A lower bound worked in full for H₂BS, (3e, 3o)

The model geometry is planar C2v, with these bond lengths in Å: B–S 1.72; each B–H 1.21. Angle: H1–B–H2 121°. H is the Coulomb Hamiltonian of 3 electrons in the 3 natural orbitals of a ²B₂ CASSCF/cc-pVDZ solution, with 10 inner orbitals (7 a₁, 1 b₁, 2 b₂) kept full.

Orbitals (C2v labels; main atomic weights):
1 (b₁): π(B–S); S 3p 84%, B 2p 16%
2 (b₂): S 3p
3 (b₁): π*(B–S); B 2p 64%, S 3p 14%, non-valence 22%

With E_pq = Σ_σ a†_pσ a_qσ, and leaving out the constant energy of the nuclei and inner orbitals, H = Σ h_pq E_pq + ½ Σ (pq|rs)(E_pq E_rs − δ_qr E_ps). The integrals below, rounded to whole millihartrees (mEh), define this finite model, whose lower bounds say nothing about the continuum. Those not related to them by permutation symmetry are zero.
h₁₁ = −1227, h₂₂ = −1208, h₃₃ = −761, h₁₃ = 133
(11|11) = 430, (22|22) = 458, (33|33) = 391, (11|22) = 394, (11|33) = 374, (22|33) = 344
(12|12) = 22, (13|13) = 82, (23|23) = 9
(11|13) = −61, (12|23) = −10, (13|22) = −71, (13|33) = −15

Enclose its lowest doublet energy E by a trial state and a certificate short enough to check.

Energy bounds are rounded outwards (lower ones down, upper ones up), and floors on eigenvalues and the certificate's constant are rounded down. Gaps come from the printed energies.

The determinant Φ with occupations |210⟩ has E₀ = 2h₁₁ + h₂₂ + (11|11) + 2(11|22) − (12|12) = −2466. These orthogonal functions have its spin:
E₃₁²Φ/2, with coupling to Φ (13|13) = 82, lies −2h₁₁ + 2h₃₃ − (11|11) + (33|33) − 2(11|22) + 2(22|33) + (12|12) − (23|23) = 806 above it
E₂₁E₃₂Φ, with squared norm 2 and coupling to Φ −h₁₃ − (11|13) + 2(12|23) − (13|22) = −21
On Φ and these, H − E₀ has the lower triangle [0; 82, 806; −21, −37, 717]. The coefficients 1, −0.1, 0.02 give E ≤ −2466 − 8.7452/1.0108 ≤ −2474.65. Full CI, which is numerically exact, gives E ≤ −2474.813, so the correlation energy E₀ − E is 8.813 mEh.

On 3 electrons, H is a sum over pairs of K = (h + h′)/2 + v, where h and h′ act on the pair's two electrons and v is their repulsion. A doublet has on average 1.5 singlet and 1.5 triplet pairs. Each costs at least K's lowest eigenvalue for its spin (the D condition). The normalized pair 11 has 2×(−1227)/2 + 430 = −797.0, and 12 has (−1227 − 1208)/2 + 394 ± 22. Here are K's blocks, as rounded lower triangles, each with a floor on its eigenvalues that was proved by exact elimination.
Singlet 11, 13, 22, 33: [−797.0; 7.8, −538.0; 22.0, −14.1, −750.0; 82.0, 72.8, 9.0, −370.0] ≥ −818.2
Singlet 12, 23: [−801.5; −14.5, −631.5] ≥ −802.8
Triplet 12, 23: [−845.5; −5.5, −649.5] ≥ −845.7
Triplet 13: −702.0
So E ≥ −1.5×818.2 − 1.5×845.7 ≥ −2495.9, a gap of 239% of the correlation energy.

Holes give the Q condition. The full shell has the Fock elements F₁₁ = −1227 + 430 + 2×394 − 22 + 2×374 − 82 = 635, F₂₂ = −1208 + 458 + 2×394 − 22 + 2×344 − 9 = 695, F₃₃ = −761 + 391 + 2×374 − 82 + 2×344 − 9 = 975 and F₁₃ = −75, and the energy tr(h + F) = −891. Its 3 holes have −F for h and the same repulsion, and form 1.5 singlet and 1.5 triplet pairs.
Singlet 11, 13, 22, 33: [−205.0; −33.2, −349.0; 22.0, −14.1, −237.0; 82.0, 31.8, 9.0, −584.0] ≥ −606.7
Singlet 12, 23: [−249.0; −43.5, −482.0] ≥ −489.9
Triplet 12, 23: [−293.0; 23.5, −500.0] ≥ −502.7
Triplet 13: −513.0
So E ≥ −891 − 1.5×606.7 − 1.5×513.0 ≥ −2570.6, a gap of 1087%.

Subtracting squares first does better. Let γ_pq = ⟨E_pq⟩ and Γ_pq,rs = Σ_στ ⟨a†_pσ a†_qτ a_sτ a_rσ⟩ = Γ_qp,sr = Γ_rs,pq in a real state, so that ⟨H⟩ = Σ h_pq γ_pq + ½ Σ (pr|qs) Γ_pq,rs. ‖B‖² is ⟨B†B⟩ summed over any spin components, P†_pq = a†_p↑a†_q↓ + a†_q↑a†_p↓ (one term if p = q), and σ_pq = a†_p σ a_q with Pauli's matrices.
s₁ = ‖σ₁₃ − 0.1σ₃₁ + 0.04σ₂₂‖² = 0.03γ₁₁ + 0.0048γ₂₂ + 3γ₃₃ − 2.02Γ₁₃,₁₃ − 1.01Γ₁₃,₃₁ − 0.0048Γ₂₂,₂₂ + 0.6Γ₁₁,₃₃ − 0.144Γ₁₂,₂₃ − 0.072Γ₁₂,₃₂
s₂ = ‖P†₁₂ − 0.07P†₂₃‖² = 2.0098 − γ₁₁ − 1.0049γ₂₂ − 0.0049γ₃₃ + 0.14γ₁₃ + Γ₁₂,₁₂ + Γ₁₂,₂₁ + 0.0049Γ₂₃,₂₃ + 0.0049Γ₂₃,₃₂ − 0.14Γ₁₂,₂₃ − 0.14Γ₁₂,₃₂
s₃ = ‖P†₂₂ + 0.23P†₁₁ + 0.02P†₃₃‖² = 1.0533 − 0.0529γ₁₁ − γ₂₂ − 0.0004γ₃₃ + 0.02645Γ₁₁,₁₁ + 0.5Γ₂₂,₂₂ + 0.0002Γ₃₃,₃₃ + 0.23Γ₁₁,₂₂ + 0.0046Γ₁₁,₃₃ + 0.02Γ₂₂,₃₃
s₄ = ‖σ₁₁‖² = 3γ₁₁ − 3Γ₁₁,₁₁

In ⟨H⟩ − 127s₁ − 12.3s₂ − 80.4s₃ − 3.6s₄, these coefficients change:
constant: −2.0098×12.3 − 1.0533×80.4 ≥ −109.41
γ₁₁: −1227 − 0.03×127 + 12.3 + 0.0529×80.4 − 3×3.6 ≈ −1225.06
γ₂₂: −1208 − 0.0048×127 + 1.0049×12.3 + 80.4 ≈ −1115.85
γ₃₃: −761 − 3×127 + 0.0049×12.3 + 0.0004×80.4 ≈ −1141.91
γ₁₃: 266 − 0.14×12.3 ≈ 264.28
Γ₁₁,₁₁: 215 − 0.02645×80.4 + 3×3.6 ≈ 223.67
Γ₁₂,₁₂: 394 − 12.3 = 381.7
Γ₁₂,₂₁: 22 − 12.3 = 9.7
Γ₁₃,₁₃: 374 + 2.02×127 = 630.54
Γ₁₃,₃₁: 82 + 1.01×127 = 210.27
Γ₂₂,₂₂: 229 + 0.0048×127 − 0.5×80.4 ≈ 189.41
Γ₂₃,₂₃: 344 − 0.0049×12.3 ≈ 343.94
Γ₂₃,₃₂: 9 − 0.0049×12.3 ≈ 8.94
Γ₃₃,₃₃: 195.5 − 0.0002×80.4 ≈ 195.48
Γ₁₁,₂₂: 22 − 0.23×80.4 ≈ 3.51
Γ₁₁,₃₃: 82 − 0.6×127 − 0.0046×80.4 ≈ 5.43
Γ₁₂,₂₃: −20 + 0.144×127 + 0.14×12.3 = 0.01
Γ₁₂,₃₂: −142 + 0.072×127 + 0.14×12.3 ≈ −131.13
Γ₂₂,₃₃: 9 − 0.02×80.4 ≈ 7.39
Sharing each, unrounded, among its equal moments gives new integrals, and a new K.
Singlet 11, 13, 22, 33: [−777.71; 7.17, −342.67; 3.51, −14.14, −737.03; 5.43, 72.22, 7.39, −750.94] ≥ −778.99
Singlet 12, 23: [−779.05; 0.51, −776.00] ≥ −779.14
Triplet 12, 23: [−798.45; −0.50, −793.88] ≥ −798.51
Triplet 13: at least −763.22
So E ≥ −109.41 − 1.5×779.14 − 1.5×798.51 ≥ −2475.89, a gap of 12%, and with the short trial state −2475.89 ≤ E ≤ −2474.65.

What each square buys, with the weights optimized afresh each time:
square | E ≥ with those up to it | E ≥ with all but it
s₁ | −2485.6 | −2483.0
s₂ | −2483.1 | −2476.5
s₃ | −2475.9 | −2483.1
s₄ | −2475.8 | −2475.9

A semidefinite program over all squares of aa, a†a† and a†a (DQG) certifies −2475.039 (a gap of 2.6%, in 0.01 s). Adding T1 and T2′, the sums of two squares of cubic operators whose three-electron terms cancel, gives −2474.814 (exact but for rounding).